Is there a gap in a qutrit chain with the moves 01 ↔ 10 and 12 ↔ 21?

Each site of an infinite chain has the states |0⟩, |1⟩, |2⟩, and H = Σhᵢ, where hᵢ acts on 2 consecutive sites as P₁ + P₂ + (1/2)P₃, with orthogonal projectors on
P₁: 3|01⟩ − |10⟩
P₂: |12⟩ − 2|21⟩
P₃: |02⟩
Bound Δ, the infimum of the positive spectrum over all finite defects and domain walls between zero-energy states.

All bounds are rounded outwards (lower ones down, upper ones up). The percentage after “at least” comes from the printed bounds, and is rounded down.

The moves conserve the counts N(1) and N(2). Up to period 3, the repeating patterns on which no term acts are 0, 1 and 2.

Upper bounds. H maps a finite defect in such patterns only to other shapes and positions of it, and any positive level among these is at least Δ (z is the Bloch phase per step, tried at ±1). A search of hundreds of defects for low levels gave these examples:
- …000 1 000… only hops, in steps of 1. On it 10H = 10 − 3z − 3z⁻¹. At z = 1 this is 2/5.
- …111 2 111… only hops, in steps of 1. On it 5H = 5 − 2z − 2z⁻¹. At z = 1 this is 1/5.

On 3 sites, h₁+h₂ splits the strings on which it acts into connected classes:
001 010 100 (and 1 more with this spectrum): [[9,−3,0], [−3,10,−3], [0,−3,1]]/10, eigenvalues 0, 7/10, 13/10
002 (and 3 more with this spectrum): 1/2
012 021 102: [[11,−4,−3], [−4,13,0], [−3,0,6]]/10, characteristic polynomial 200x³ − 600x² + 524x − 129, eigenvalues 0.420, 0.933, 1.65
112 121 211 (and 1 more with this spectrum): [[1,−2,0], [−2,5,−2], [0,−2,4]]/5, eigenvalues 0, 3/5, 7/5
120 201 210: [[2,0,−4], [0,9,−3], [−4,−3,9]]/10, characteristic polynomial x(25x² − 50x + 23), eigenvalues 0, (5 − √2)/5, (5 + √2)/5

Lower bounds. Let εₘ be the least nonzero level of m consecutive terms with open ends. Terms more than 1 apart commute, so their products are ≥ 0, and ‖h‖ ≤ 1. Squaring the block and adding its translates, as Knabe did, then gives Δ ≥ (mεₘ − 1)/(m − 1). Gosset and Mozgunov's weights j(m + 1 − j) on the terms give (25/21)(ε₄ − 1/5) at m = 4. A semidefinite program also finds a γ for which H² − γH splits into positive m-term pieces and positive distant products, so Δ ≥ γ.
m | largest matrix | εₘ ≥ | in the class of | Knabe | Gosset–Mozgunov | unknowns in the program | γ | seconds
2 | 3 | 0.4195 | 012 | none | none | 3 | 0.199999 | 0.02
3 | 6 | 0.3940 | 0112 | 0.091 | 0.130 | – | not run | 0.01
4 | 10 | 0.3527 | 11112 | 0.136 | 0.181 | – | not run | 0.02
5 | 20 | 0.3071 | 111112 | 0.133 | 0.179 | – | not run | 0.05
6 | 35 | 0.2792 | 1111112 | 0.135 | 0.178 | – | not run | 0.1
7 | 70 | 0.2608 | 11111112 | 0.1376 | 0.177 | – | not run | 0.3

A short certificate, checked exactly, is M = {h₁,h₂} + ΣᵢΣ_P aᵢ(P) g(P) Pᵢ ≥ 0, where h = Σg(P) P:
projector | g | a₁, a₂ | g − Σa
P₁ | 1 | 1/2, 3/10 | 1/5
P₂ | 1 | 2/5, 2/5 | 1/5
P₃ | 1/2 | 0, 3/10 | 1/5
The anticommutators have total weight 1 at distance 1, as in H², and farther terms commute and have products ≥ 0. So the translates of M add up to at most H² − (1/5)H, and Δ ≥ 1/5. On each class of connected states on which a term acts, M is
001 010 100 (and 1 more with this spectrum): [[27,−36,9], [−36,66,−18], [9,−18,5]]/100, characteristic polynomial x(5000x² − 4900x + 273), eigenvalues 0, 0.0593, 0.921
002 (and 1 more with this spectrum): 3/20
012 021 102: [[89,−72,−36], [−72,112,12], [−36,12,30]]/100, characteristic polynomial 25000x³ − 57750x² + 23435x − 1194, eigenvalues 0.0594, 0.445, 1.81
020 (and 1 more with this spectrum): 0
112 121 211 (and 1 more with this spectrum): [[2,−6,4], [−6,18,−12], [4,−12,8]]/25, eigenvalues 0 (×2), 28/25
120 201 210: [[8,12,−20], [12,27,−33], [−20,−33,51]]/100, characteristic polynomial x(1250x² − 1075x + 46), eigenvalues 0, 0.0452, 0.815

The certificate meets the last defect's level, so Δ = 1/5 exactly. The level ε₇ exceeds Δ by at least 30%.